The lowest band of an electron near a hard edge in a reversing magnetic field

H = −∂²/∂x² + (−i∂/∂y − A(x))² + V(x) acts in the continuum half-plane, with ψ = 0 at x = 0. The field B = A′ is −1 for 0 < x < 2, 0 for 2 < x < 4 and 1 for x > 4, and A(0) = 0. V is 0.5 for 0 < x < 2 and −0.5 for 2 < x < 4, and otherwise 0. Enclose E, the bottom of the spectrum.

Bounds are rounded outwards (lower ones down, upper ones up), and the least values of G and the parabolas' minima are rounded down. Gaps come from the printed numbers.

Here A = −x, −2 and x − 6 in turn. For ψ = e^(iky)f(x), the potential for f is (A − k)² + V, with lowest level E(k). The commutator of the two velocities gives H ≥ B + V ≥ −0.5. Keeping some kinetic energy, H ≥ −0.9375∂²/∂x² + 0.25B + V, a potential with steps 0.25, −0.5 and 0.25 whose spectrum starts above −0.028.

From above, take f = −11 + 24x − 4x² on 0.5 < x < 5.5, and 0 elsewhere.
x | ∫f² | ∫f′² | ∫Af² | ∫A²f²
0.5 to 2 | 1359/5 | 312 | −17181/40 | 98613/140
2 to 4 | 16846/15 | 128/3 | −33692/15 | 67384/15
4 to 5.5 | 1359/5 | 312 | −17181/40 | 98613/140
The best k is ⟨A⟩ ≈ −1.86311, with energy 0.40000 + 3.54061 − 3.47118 − 0.25538 (the last from V), so E ≤ 0.215.

At k = −1.9, for any continuous F, expanding ∫(f′ + Ff)² ≥ 0 bounds E(k) by the least of G = F′ − F² + (A + 1.9)² + V.
x | F | G | least
0 to 0.5 | −1 − 0.72x | 2.39 − 5.24x + 0.4816x² | −0.110
0.5 to 1 | −1.46 + 0.2x | 2.1784 − 3.216x + 0.96x² | −0.078
1 to 1.5 | −1.66 + 0.4x | 1.7544 − 2.472x + 0.84x² | −0.065
1.5 to 2 | −1.6 + 0.36x | 1.91 − 2.648x + 0.8704x² | −0.104
2 to 2.5 | −3.2 + 1.16x | −9.57 + 7.424x − 1.3456x² | −0.105
2.5 to 3 | −1.5 + 0.48x | −2.26 + 1.44x − 0.2304x² | −0.100
3 to 3.5 | −1.26 + 0.4x | −1.6776 + 1.008x − 0.16x² | −0.110
3.5 to 4 | −1.82 + 0.56x | −3.2424 + 2.0384x − 0.3136x² | −0.107
4 to 4.5 | 0.1 + 0.08x | 16.88 − 8.216x + 0.9936x² | −0.105
4.5 to 5 | 0.64 − 0.04x | 16.3604 − 8.1488x + 0.9984x² | −0.092
above 5 | −4.56 + x | −2.9836 + 0.92x | 1.616
So E(−1.9) ≥ −0.110, against an uncertified estimate of 0.081. That is weaker than the commutator bound.

Outside −4.5 ≤ k ≤ 2.5, |A − k| ≥ 2.5 for 0 ≤ x ≤ 4. Any zero of A − k then has 2.5 magnetic lengths of uniform field on each side. Cut out with Neumann ends, that oscillator starts above 0.98|B|, and the potential is higher everywhere else, so E(k) ≥ 0.98. In between, E(k) − k² is a minimum of functions linear in k, so it's concave and lies above its chords. Fine step potentials bound E(k) at each node:
k | E(k) ≥ | parabola below E back to the last node (rounded) | its minimum
−4.5 | 6.614 | – | –
−1.9 | 0.081 | k² + 3.8873k + 3.8569 | 0.079 at −1.94
−1.7 | 0.112 | k² + 3.7550k + 3.6055 | 0.080 at −1.88
−1 | 0.666 | k² + 3.4914k + 3.1574 | 0.112 at −1.7
0.7 | 0.999 | k² + 0.4959k + 0.1619 | 0.100 at −0.25
2.5 | 0.999 | k² − 3.2000k + 2.7490 | 0.189 at 1.60
The weakest stretch, −4.5 to −1.9, gives E ≥ 0.079.

Finite elements at k = −1.889 give E ≤ 0.081127. Adding nodes where the bound is weakest, with each E(k) bounded to five places:
nodes | weakest k | lower | gap/max abs(B) | seconds
2 | −0.60 | −8.7 | 8.8 | 0.6
4 | −1.90 | −0.15 | 0.23 | 1
7 | −1.88 | 0.08075 | 3.8e-4 | 2
9 | −1.89 | 0.081101 | 2.6e-5 | 2
With 9 nodes, the parabolas stay above the unrounded upper bound outside [−1.9, −1.86], so any minimizing k lies there.

At k = −1.889, ⟨x⟩ ≈ 3.15, ⟨(A − k)²⟩ ≈ 0.0705 and E″ ≈ 1.8, and the regions hold 0.0913, 0.7441 and 0.1646 of the state (uncertified). The band dips at least 0.918 below the bulk Landau level 1.